The transverse-field Ising model on a triangulated polyhedron with 11 vertices, at Γ = 1

With Pauli matrices on 11 sites, H = C − Γ Σ Xᵢ and C = Σ J ZᵢZⱼ over 27 bonds:
J = 2 on 2–5, 3–6, 5–9, 8–11
J = 1 on 1–2, 1–3, 2–4, 2–6, 3–4, 3–8, 4–8, 4–9, 5–6, 5–11, 6–7, 6–11, 7–11, 8–10, 9–10, 9–11
J = −1 on 1–6, 2–3, 3–7, 4–5, 7–8, 8–9, 10–11
Bound the lowest energy E₀.

Bounds are rounded outwards (lower ones down, upper ones up), and the values g(b) are rounded down before they are summed. Errors come from the printed bounds.

C is least, −23, in 2 configurations, such as {2,3,7,8,9} down, which frustrates 3–8, 5–6, 5–11, 6–11. So −23 − 11×1 = −34 ≤ E₀ ≤ −23. Give each site half of its bonds' energy, of size at most ½Σ|J|. Xᵢ anticommutes with that, so E₀ ≥ −2×√(1² + 1.5²) − √(1² + 2²) − √(1² + 2.5²) − 2×√(1² + 3²) − 5×√(1² + 3.5²) ≥ −33.060. That ignores frustration. Sharing out only 0.4C, and bounding the rest by C's minimum, E₀ ≥ −0.6×23 − 2×√(1² + 0.6²) − √(1² + 0.8²) − √(1² + 1²) − 2×√(1² + 1.2²) − 5×√(1² + 1.4²) ≥ −30.554.

No off-diagonal element is positive, so E₀ ≥ min Hψ/ψ over configurations, for any ψ > 0 (Barta). Take ψ = r^(C/2) with r = 0.732. If flipping site i raises C by 2bᵢ, then Hψ/ψ = Σ g(bᵢ) with g(b) = −b/2 − 0.732ᵇ, which is at least −3.613 at b = 7, −3.154 at 6, −2.711 at 5, −2.288 at 4, −1.893 at 3, −1.536 at 2, −1.232 at 1, −1 at 0, −0.867 at −1, −0.867 at −2, −1.05 at −3, −1.484 at −4, −2.259 at −5, −3.501 at −6, −5.381 at −7. The worst configuration at 9 of the 19 values of C:
C | configurations | down spins of the worst | Hψ/ψ
−23 | 2 | {2,3,7,8,9} | 2g(6) + 3g(5) + g(4) + 5g(3) ≥ −26.194
−17 | 26 | {2,3,6,7,8,9} | g(6) + 4g(5) + g(4) + g(3) + g(2) + 2g(1) + g(−3) ≥ −23.229
−15 | 22 | {2,3,8,9} | 2g(6) + g(5) + 5g(3) + 2g(1) + g(−4) ≥ −22.432
−7 | 98 | {1,4,5,10} | g(7) + g(5) + 2g(4) + 4g(1) + g(0) + 2g(−5) ≥ −21.346
−1 | 228 | {2,6,7,9} | g(5) + g(4) + g(2) + 4g(1) + g(−1) + g(−2) + g(−3) + g(−7) ≥ −19.628
1 | 278 | {2,7,9} | 2g(4) + g(3) + 3g(1) + g(0) + 2g(−1) + 2g(−7) ≥ −23.661
5 | 210 | {1,7,8} | g(5) + g(2) + 3g(1) + 2g(−1) + g(−2) + 2g(−5) + g(−6) ≥ −18.563
7 | 164 | {1,4,10} | g(3) + 4g(1) + 3g(0) + 3g(−7) ≥ −25.964
17 | 4 | {} | g(0) + 2g(−1) + 3g(−3) + 2g(−4) + 3g(−5) ≥ −15.629
The other 10 values of C give at least −22.557, so Barta's bound is E₀ ≥ −26.194.

The eigenvector certifies −24.43095 ≤ E₀ ≤ −24.43094. It has mean X ≈ 0.26, and weight ≈ 0.82 on the 2 minima of C. Optimized Barta and Rayleigh bounds, with sizes counted after symmetry, and errors from that upper end relative to the 1.43094 that it gains below −23:
  log ψ ∝ C (1 parameter): −26.173 (122%) and −23.650 (55%)
  a weight per bond (15 parameters, 0.1 s): −24.668 (17%) and −24.246 (13%)
  + ZᵢZⱼ at distance 2 (29 parameters, 0.1 s): −24.536 (7.3%) and −24.381 (3.5%)
  + all ZᵢZⱼ (31 parameters, 0.1 s): −24.525 (6.6%) and −24.386 (3.1%)
  + any function of each bᵢ (56 parameters, 0.8 s): −24.443 (0.84%) and −24.4263 (0.32%)
Minimizing ⟨H⟩ subject only to ⟨O†O⟩ ≥ 0 needs no enumeration. It gives −24.924 (34%; 100 moments) with O spanned by 1 and single Paulis, −24.826 (28%; 333 moments, 0.1 s) with bond ZZ too and −24.4345 (0.25%; 2846 moments, 8 s) with all bond strings.

The two simple lower bounds at other fields, each retuned, with wC shared out among the sites and the rest bounded by C's minimum:
Γ | w | anticommutation ≥ | r | Barta ≥ | E₀ ≤
0.25 | 0.1 | −24.89 | 0.594 | −23.38 | −23.08
3 | 1 | −45.76 | 0.8573 | −40.63 | −37.11
10 | 1 | −114.59 | 0.951 | −112.32 | −111.03